Building a superpotential for a Coulomb-plus-square-root potential for bottom–charm mesons, one function at a time

In the continuum in three dimensions, H = −0.4∇² + V(r), in GeV and GeV⁻¹, for a reduced mass of 1.25, with V(r) = −0.35/r + 0.7√r. Bound the lowest level E with ℓ = 2 and with ℓ = 4 by factorizing H. Errors are relative to the kinetic energy.

Bounds are rounded outwards (lower ones down, upper ones up). Errors come from the printed numbers, unless stated otherwise.

For ℓ = 2 and any φ(r), let A = d/dr − 3/r + φ. On reduced radial functions H = 0.4A†A + L, where L = V + 0.4(φ′ + 6φ/r − φ²), so E ≥ inf L (Barta), as A†A ≥ 0. If the solution of Au = 0 has a finite norm and energy, it gives the upper bound ⟨L⟩. Maximizing inf L is a convex problem. Of 28 candidate terms, each step adds the one that does best and can be rounded and proved in interval arithmetic, with near ties going to the shorter formula. A few of the others, picked by rank, are compared with it, using unrounded and uncertified optima. The tables give each step's bounds, L at a few radii, and the time to round and prove the lower bound. Errors are measured from the middle of the node count's interval.

1. Alone, a constant leaves an error of 17%. Using 1/(10 + r) instead would make it 1.5 times as large, and using e^(−0.1r) instead would make it 1.6 times as large. With φ = 1, L = 2.05/r − 0.4 + 0.7√r ≥ 1.492, tightest at r ≈ 3.2. Here u = r³ exp(−r).
2. Adding e^(−0.2r) removes 98% of the error. That gain would be 99% as large with 1/(10 + r), 96% with r/√(25 + r²) and under 1% with 1/r. With φ = 1.685 − 1.425e^(−0.2r), L = 3.694/r − 1.13569 + 0.7√r − 3.42e^(−0.2r)/r + 2.0349e^(−0.2r) − 0.81225e^(−0.4r) ≥ 1.5539, tightest at r ≈ 2.1 and 4.1. Here u = r³ exp(−1.685r − 7.125e^(−0.2r)).
3. Adding r e^(−0.01r²) removes 60% of the error. That gain would be 47% as large with r e^(−0.1r), 26% with e^(−0.1r) and under 1% with 1/r. With φ = 2.08 − 1.843e^(−0.2r) − 0.0602r e^(−0.01r²), L = 4.642/r − 1.73056 + 0.7√r − 0.16856e^(−0.01r²) + 0.1001728r e^(−0.01r²) + 0.0004816r²e^(−0.01r²) − 0.001449616r²e^(−0.02r²) − 4.4232e^(−0.2r)/r + 3.214192e^(−0.2r) − 0.08875888r e^(−0.01r(20 + r)) − 1.3586596e^(−0.4r) ≥ 1.55458, tightest at r ≈ 4.0.
4. Adding r e^(−0.25r²) removes 50% of the error. That gain would be 62% as large with r e^(−r). With φ = 2.07 − 1.845e^(−0.2r) − 0.05697r e^(−0.01r²) + 0.007r e^(−0.25r²), φ′ = 0.369e^(−0.2r) + 0.0011394(r² − 50)e^(−0.01r²) + 0.0035(2 − r²)e^(−0.25r²) and L ≥ 1.55481, tightest at r ≈ 2.3, 4.6 and 11.
5. Adding r/(100 + r²) removes 69% of the error. That gain would be 94% as large with r/√(1 + r²). With φ = 2.3 − 2.096e^(−0.2r) − 0.037r e^(−0.01r²) + 0.01r e^(−0.25r²) − 5.386r/(100 + r²), φ′ = 0.4192e^(−0.2r) + 0.00074(r² − 50)e^(−0.01r²) + 0.005(2 − r²)e^(−0.25r²) + 5.386(10 + r)(r − 10)/(100 + r²)² and L ≥ 1.554968, tightest at r ≈ 1.4, 2.9 and 4.6.

A validated node count gives 1.555039020 < E < 1.555039021, with a kinetic energy near 0.378.
step | lower | error | upper | error | L(1) | L(2.4) | L(3.4) | L(4.6) | L(7) | time
1 | 1.492 | 17% | 1.570 | 4.0% | 2.350 | 1.539 | 1.494 | 1.547 | 1.745 | 4 ms
2 | 1.5539 | 0.30% | 1.555058 | 0.0050% | 1.5798 | 1.5543 | 1.5544 | 1.5543 | 1.5760 | 20 ms
3 | 1.55458 | 0.12% | 1.5550404 | 0.00036% | 1.5703 | 1.55487 | 1.55475 | 1.55482 | 1.55903 | 60 ms
4 | 1.55481 | 0.061% | 1.55503955 | 0.00014% | 1.5668 | 1.55482 | 1.55497 | 1.55483 | 1.55656 | 80 ms
5 | 1.554968 | 0.019% | 1.555039084 | 0.000017% | 1.55711 | 1.555020 | 1.555001 | 1.554968 | 1.55612 | 0.1 s

Refitting without one term multiplies the final unrounded error by 26 (a constant), 22 (e^(−0.2r)), 3.3 (r e^(−0.01r²)), 6.3 (r e^(−0.25r²)) and 3.2 (r/(100 + r²)). At step 5 the dual optimum (uncertified), the lowest-energy distribution that these terms can't rule out, puts probabilities 0.070, 0.511, 0.417 and 0.002 at r ≈ 1.49, 2.81, 4.58 and 10.7. Its ⟨r⟩ ≈ 3.47 and ⟨V⟩ ≈ 1.18 compare with the true 3.47 and 1.18.

For ℓ = 4, L = V + 0.4(φ′ + 10φ/r − φ²).

1. Alone, a constant leaves an error of 11%. Using 1/(20 + r) instead would make it 1.4 times as large, and using e^(−0.05r) instead would make it 1.5 times as large. With φ = 1, L = 3.65/r − 0.4 + 0.7√r ≥ 1.894, tightest at r ≈ 4.8. Here u = r⁵ exp(−r).
2. Adding 1/(10 + r) removes 99% of the error. That gain would be 99.5% as large with r e^(−0.05r). With φ = 2.686 − 24.998/(10 + r), L = 10.394/r − 2.8858384 + 0.7√r − 99.992/(r(10 + r)) + 53.7157024/(10 + r) − 239.9608016/(10 + r)² ≥ 1.93941, tightest at r ≈ 3.1 and 5.7. Here u = r⁵ (10 + r)^(24.998) exp(−2.686r).
3. Adding r e^(−0.01r²) removes 60% of the error. That gain would be 92% as large with r/(100 + r²). With φ = 2.78 − 25.88/(10 + r) − 0.00882r e^(−0.01r²), L = 10.77/r − 3.09136 + 0.7√r − 0.038808e^(−0.01r²) + 0.01961568r e^(−0.01r²) + 0.00007056r²e^(−0.01r²) − 0.00003111696r²e^(−0.02r²) − 103.52/(r(10 + r)) + 57.55712/(10 + r) − 0.18260928r e^(−0.01r²)/(10 + r) − 257.55776/(10 + r)² ≥ 1.93964, tightest at r ≈ 3.9 and 6.7.

A validated node count gives 1.939791357 < E < 1.939791358, with a kinetic energy near 0.431.
step | lower | error | upper | error | L(2) | L(3.9) | L(5.1) | L(6.5) | L(9) | time
1 | 1.894 | 11% | 1.954 | 3.3% | 2.415 | 1.918 | 1.897 | 1.946 | 2.106 | 4 ms
2 | 1.93941 | 0.088% | 1.9397945 | 0.00073% | 1.94469 | 1.93962 | 1.93951 | 1.93967 | 1.94673 | 20 ms
3 | 1.93964 | 0.035% | 1.93979183 | 0.00011% | 1.94941 | 1.93965 | 1.93972 | 1.93965 | 1.94063 | 50 ms

At step 3 the dual optimum (uncertified), the lowest-energy distribution that these terms can't rule out, puts probabilities 0.51 and 0.49 at r ≈ 3.9 and 6.5. Its ⟨r⟩ ≈ 5.17 and ⟨V⟩ ≈ 1.51 compare with the true 5.18 and 1.51.

These factorizations alone put the excitation energy between 0.38460 and 0.38483.